Casimir inequalities for a spin-1 Heisenberg strip with three sites and one pentagon per cell

Each cell n ∈ ℤ has spins aₙ, bₙ and cₙ of length 1 (ħ = 1), and

H = Σₙ [3 (aₙ·bₙ + bₙ·bₙ₊₁) + 2 (aₙ·cₙ + cₙ·aₙ₊₁)].

Bound the ground-state energy per cell, e, in exact rationals by adding angular momenta.

Bounds and percentage ranges are rounded outwards (lower ends down, upper ends up). The gap and percentages come from the printed bounds.

Averaged over n, let x = ⟨aₙ·bₙ⟩, y = ⟨aₙ·cₙ + cₙ·aₙ₊₁⟩/2 and z = ⟨bₙ·bₙ₊₁⟩, so that e = 3x + 4y + 3z. A block here is two groups of spins, with one coupling inside each and one between them. The pairs in a group of total length A add up to [A(A + 1) − Σs(s + 1)]/2, and groups of lengths A ≥ B have a scalar product in [−B(A + 1), AB]. A block's lowest level, averaged over its images under the lattice's symmetries, is a linear inequality on the means, and a linear program combines these.

Single bonds give x ≥ −2, y ≥ −2 and z ≥ −2, so e ≥ −6 − 8 − 6 = −20.

Blocks of three spins:
- b₂·(b₁ + a₂) ≥ −1×(2 + 1), so x + z ≥ −3 (the last optimum had −4).
- c₁·(a₁ + a₂) ≥ −1×(2 + 1), so y ≥ −3/2 (was −2).
Then e = 3(x + z) + 4y ≥ −9 − 6 = −15. An optimal point is x = −3/2, y = −3/2, z = −3/2.

Blocks of four spins:
- a₂·(c₁ + b₂ + c₂) ≥ −1×(3 + 1), so x + 2y ≥ −4 (was −9/2).
- b₂·(b₁ + a₂ + b₃) ≥ −1×(3 + 1), so x + 2z ≥ −4 (was −9/2).
Then e = (3/2)(x + 2y) + (3/2)(x + 2z) + y ≥ −6 − 6 − 3/2 = −27/2 = −13.5. An optimal point is x = −1, y = −3/2, z = −3/2. Such blocks of five or six gain nothing in x, y and z alone.

Bring in the uncoupled p = ⟨bₙ·cₙ + cₙ·bₙ₊₁⟩/2 and q = ⟨cₙ·cₙ₊₁⟩, which must cancel in the end:
- With c₁ + b₂ + c₂ of length 0, 1, 2 or 3, 3 a₂·(c₁ + b₂ + c₂) + c₁·b₂ + c₁·c₂ + b₂·c₂ is at least 0 − 3 = −3, −6 − 2 = −8, −9 + 0 = −9 or −12 + 3 = −9, so 3x + 6y + 2p + q ≥ −9.
- b₂·(b₁ + b₃) ≥ −1×(2 + 1), so z ≥ −3/2.
- With b₁ + b₂ of length 0, 1 or 2, −c₁·(b₁ + b₂) + b₁·b₂ is at least 0 − 2 = −2, −1 − 1 = −2 or −2 + 1 = −1, so z − 2p ≥ −2.
- c₁·c₂ ≤ 1×1, so q ≤ 1.
Then e = (2/3)(3x + 6y + 2p + q) + (x + 2z) + (1/3)z + (2/3)(z − 2p) − (2/3)q ≥ −6 − 4 − 1/2 − 4/3 − 2/3 = −25/2 = −12.5. An optimal point is x = −1, y = −5/4, z = −3/2, p = 1/4, q = 1.

Bring in the uncoupled r = ⟨aₙ·bₙ₊₁ + bₙ·aₙ₊₁⟩/2 and t = ⟨bₙ·bₙ₊₂⟩, which must cancel in the end:
- With b₁ + a₂ + b₃ of length 0, 1, 2 or 3, 3 b₂·(b₁ + a₂ + b₃) + b₁·a₂ + b₁·b₃ + a₂·b₃ is at least 0 − 3 = −3, −6 − 2 = −8, −9 + 0 = −9 or −12 + 3 = −9, so 3x + 6z + 2r + t ≥ −9.
- With c₁ + a₂ of length 0, 1 or 2, −b₁·(c₁ + a₂) + c₁·a₂ is at least 0 − 2 = −2, −1 − 1 = −2 or −2 + 1 = −1, so y − p − r ≥ −2.
- b₁·b₃ ≤ 1×1, so t ≤ 1.
Then e = (1/2)(3x + 6y + 2p + q) + (1/2)(3x + 6z + 2r + t) + (y − p − r) − (1/2)q − (1/2)t ≥ −9/2 − 9/2 − 2 − 1/2 − 1/2 = −12. An optimal point is x = −1, y = −9/8, z = −3/2, p = −1/8, q = 1, r = 1, t = 1.

All two-group blocks of up to six among seven consecutive spins (ordered a₁, b₁, c₁, a₂, …), with 13 unknowns, stay at −12. The uncoupled p, q, r and t were picked with hindsight, by trying subsets of the means in this program's certificate.

From above, take products of blocks in which two groups at full length are coupled to their least total spin. The projection theorem gives the moments, and a bond between blocks has their product. Periods of 1, 2 and 3 cells were searched.
- Single spins, repeated every two cells: point a₁, a₂, b₂ up and b₁, c₁, c₂ down. Then x = (−1 + 1)/2 = 0, y = −1 and z = −1, so e ≤ −7.
- Pairs, repeated every two cells: couple c₁ with a₂ to a singlet, so that ⟨c₁·a₂⟩ = −2; point a₁, b₂ up and b₁, c₂ down. Then x = (−1 + 0)/2 = −1/2, y = (−2 − 1 + 2×0)/4 = −3/4 and z = −1, so e ≤ −15/2 = −7.5.
- Up to five spins, repeated every two cells: couple c₁ + c₂ (spin 2) with a₂ to total spin 1, pointing down, so that, for example, ⟨c₁·a₂⟩ = −3/2, ⟨cᶻ₁⟩ = −3/4 and ⟨aᶻ₂⟩ = 1/2; likewise b₂ + a₃ with b₃, pointing up. Then x = (−3/2 + 3/8)/2 = −9/16, y = (−2×3/2 − 2×9/16)/4 = −33/32 and z = (−3/8 − 3/2)/2 = −15/16, so e ≤ −69/8 = −8.625.

Numerically, locally translation-invariant density matrices on 7 spins certify e ≥ −11.432 (0.5 s for the best cluster tried), and a matrix-product state of bond dimension 32 certifies e ≤ −10.850 (2 s). The gap between the rational bounds −12 and −69/8 is 3.38, about 31% of |e| ≈ 10.850. By the numerical bounds, the rational lower bound's own error is 16 to 35% of that gap.

The matrix-product state has x = −0.912, y = −1.159, z = −1.160, p = 0.195, q = 0.812, r = 0.311 and t = 0.723 (uncertified). Its excess over −12, which includes its own error, is the sum of each inequality's slack times its multiplier:

inequality | slack | multiplier | product
3x + 6y + 2p + q ≥ −9 | 0.512 | 1/2 | 0.256
3x + 6z + 2r + t ≥ −9 | 0.649 | 1/2 | 0.325
y − p − r ≥ −2 | 0.335 | 1 | 0.335
q ≤ 1 | 0.188 | 1/2 | 0.094
t ≤ 1 | 0.277 | 1/2 | 0.139

These products, from the rounded means, add up to 1.149.

With coupling J on the x and z bonds, e = Jx + 4y + Jz. Leaving out the uncoupled pairs, the inequalities above give:

J | optimal x, y, z | e ≥
0 to 4 | −1, −3/2, −3/2 | −6 − (5/2)J
4 to 8 | −2, −1, −1 | −4 − 3J